A particle in a polyomino of 16 squares

A B · · ·
C D E · ·
F G H I ·
J K L M N
O P · · ·

A to P are unit squares. Bound the lowest eigenvalue λ of the continuum −∇² in the lettered region, with ψ = 0 on its walls. Which shared edges matter most to the lower bound?

Bounds are rounded outwards (lower ones down, upper ones up). Gaps and losses come from the printed bounds.

Enlarging the region lowers λ, so the enclosing 5×5 box gives λ ≥ π²(1/25 + 1/25) ≥ 0.7895. Rounding it into a disc of the same area 16 also lowers it (Faber–Krahn), so λ ≥ 2.4048²π/16 ≥ 1.135. Along a wall-to-wall chord of length ℓ, the kinetic energy is at least π²/ℓ² per unit probability. Summed over the axis-parallel chords through a point, 1/ℓ² is 1/25 + 1/25 = 2/25 in J and K; 1/25 + 1/16 = 41/400 in F and G; 1/25 + 1/9 = 34/225 in C, D and L; 1/16 + 1/9 = 25/144 in H; 1/9 + 1/9 = 2/9 in E; 1/25 + 1/4 = 29/100 in A, B, M, O and P; and no less in I and N. So λ ≥ 2π²/25 ≥ 0.7895.

The inscribed 3×3 rectangle CDEFGHJKL gives λ ≤ 2π²/9 ≤ 2.194. A better trial state mixes the normalized ground states of three rectangles, each extended by zero: u₁ on CDEFGHJKL (3×3, level 2.194), u₂ on ABCDFGJKOP (2×5, level 2.863) and u₃ on FGHIJKLM (4×2, level 3.085). Where they overlap, (∫uᵢuⱼ, ∫∇uᵢ·∇uⱼ) is (0.733, 1.10) for u₁u₂; (0.722, 1.24) for u₁u₃; (0.442, 0.448) for u₂u₃. These are rounded to the safe side, and ψ = 10u₁ + 5u₂ + 3u₃ has ∫ψ² ≥ 263.88 and ∫|∇ψ|² ≤ 516.58, so λ ≤ 1.958.

Hersch's method gives each shared edge its own number p, and adds p∫ψ² over that edge to the energy on one side and −p∫ψ² on the other, which changes nothing in total. Each square then separates into intervals with these Robin coefficients at their ends (∞ at walls), and λ is at least the lowest square's level. The table gives each interval's two coefficients and its ground state, with rounded constants and coordinates measured within the square, and adds up the exact levels, each rounded down.

square | x ends: ground state | y ends: ground state | level ≥
A | (∞, −0.52): sin(1.14x) | (−0.92, ∞): sin(0.486(1−y)) | 1.309 + 0.236 = 1.545
B | (0.52, ∞): sin(1.85(1−x)) | (−1.56, ∞): sinh(1.37(1−y)) | 3.405 − 1.881 = 1.524
C | (∞, −0.56): sin(1.10x) | (−0.28, 0.92): sin(0.560(1−y) + 0.55) | 1.209 + 0.313 = 1.522
D | (0.56, 0.66): cos(1.05x − 0.49) | (−0.38, 1.56): sin(0.647(1−y) + 0.39) | 1.103 + 0.418 = 1.521
E | (−0.66, ∞): sin(0.976(1−x)) | (−0.8, ∞): sin(0.759(1−y)) | 0.953 + 0.576 = 1.529
F | (∞, −0.64): sin(1.00x) | (0.26, 0.28): cos(0.719y − 0.35) | 1.005 + 0.516 = 1.521
G | (0.64, 0.31): cos(0.927x − 0.60) | (0.33, 0.38): cos(0.818y − 0.38) | 0.859 + 0.669 = 1.528
H | (−0.31, 1.46): sin(0.707(1−x) + 0.45) | (0.36, 0.8): cos(1.01y − 0.34) | 0.499 + 1.022 = 1.521
I | (−1.46, ∞): sinh(1.23(1−x)) | (0.31, ∞): sin(1.75(1−y)) | −1.514 + 3.050 = 1.536
J | (∞, −0.56): sin(1.10x) | (0.9, −0.26): sin(0.577y + 0.57) | 1.209 + 0.333 = 1.542
K | (0.56, 0.56): cos(1.01x − 0.51) | (1.57, −0.33): sin(0.711y + 0.43) | 1.022 + 0.505 = 1.527
L | (−0.56, 0.86): sinh(0.407(1−x) + 0.51) | (∞, −0.36): sin(1.30y) | −0.166 + 1.692 = 1.526
M | (−0.86, 2.9): sinh(0.522(1−x) + 0.18) | (∞, −0.31): sin(1.34y) | −0.273 + 1.806 = 1.533
N | (−2.9, ∞): sinh(2.88(1−x)) | (∞, ∞): sin(πy) | −8.306 + 9.869 = 1.563
O | (∞, −0.55): sin(1.11x) | (∞, −0.9): sin(0.542y) | 1.234 + 0.294 = 1.528
P | (0.55, ∞): sin(1.86(1−x)) | (∞, −1.57): sinh(1.38y) | 3.454 − 1.918 = 1.536

Hence λ ≥ 1.521, set by D, F and H. Subdividing tightens this. Each row below uses the optimal p on its grid for the lower bound, and Rayleigh–Ritz with piecewise biquadratic functions for the upper one. Graded parts grow as 1:3:5:… from both ends.

parts per side | numbers p | functions | lower | upper | gap/upper | time
1 | 22 | 45 | 1.527 | 1.642 | 7.0% | 9 ms
2 equal | 108 | 217 | 1.572 | 1.630 | 3.6% | 30 ms
4 equal | 472 | 945 | 1.599 | 1.626 | 1.7% | 60 ms
8 equal | 1968 | 3937 | 1.612 | 1.624 | 0.74% | 0.2 s
8 graded | 1968 | 3937 | 1.6165 | 1.6227 | 0.38% | 0.2 s
16 graded | 8032 | 16065 | 1.6207 | 1.6225 | 0.11% | 1.1 s

The certificate's 1.521 closes 79% of the gap between Faber–Krahn's 1.135 and the upper bound 1.6225.

The undivided squares give 1.527 with optimal p. Here one edge at a time is held at p = 0, a plain Neumann cut, and the others are re-optimized.

edge | size of its best p | λ ≥ | loss
H–I | 1.46 | 1.384 | 0.143
K–P | 1.57 | 1.389 | 0.138
B–D | 1.56 | 1.401 | 0.126
F–G | 0.64 | 1.424 | 0.103
E–H | 0.79 | 1.439 | 0.088
D–E | 0.67 | 1.466 | 0.061
K–L | 0.56 | 1.475 | 0.052
D–G | 0.38 | 1.476 | 0.051
J–K | 0.57 | 1.478 | 0.049
C–D | 0.56 | 1.480 | 0.047
G–K | 0.33 | 1.485 | 0.042
G–H | 0.30 | 1.489 | 0.038
H–L | 0.36 | 1.499 | 0.028
L–M | 0.86 | 1.503 | 0.024

No other edge costs more than the last row. The largest p, 2.91 at M–N, isn't the most needed: its two squares hold 0.9% of the best trial state, and those of H–I hold 15%.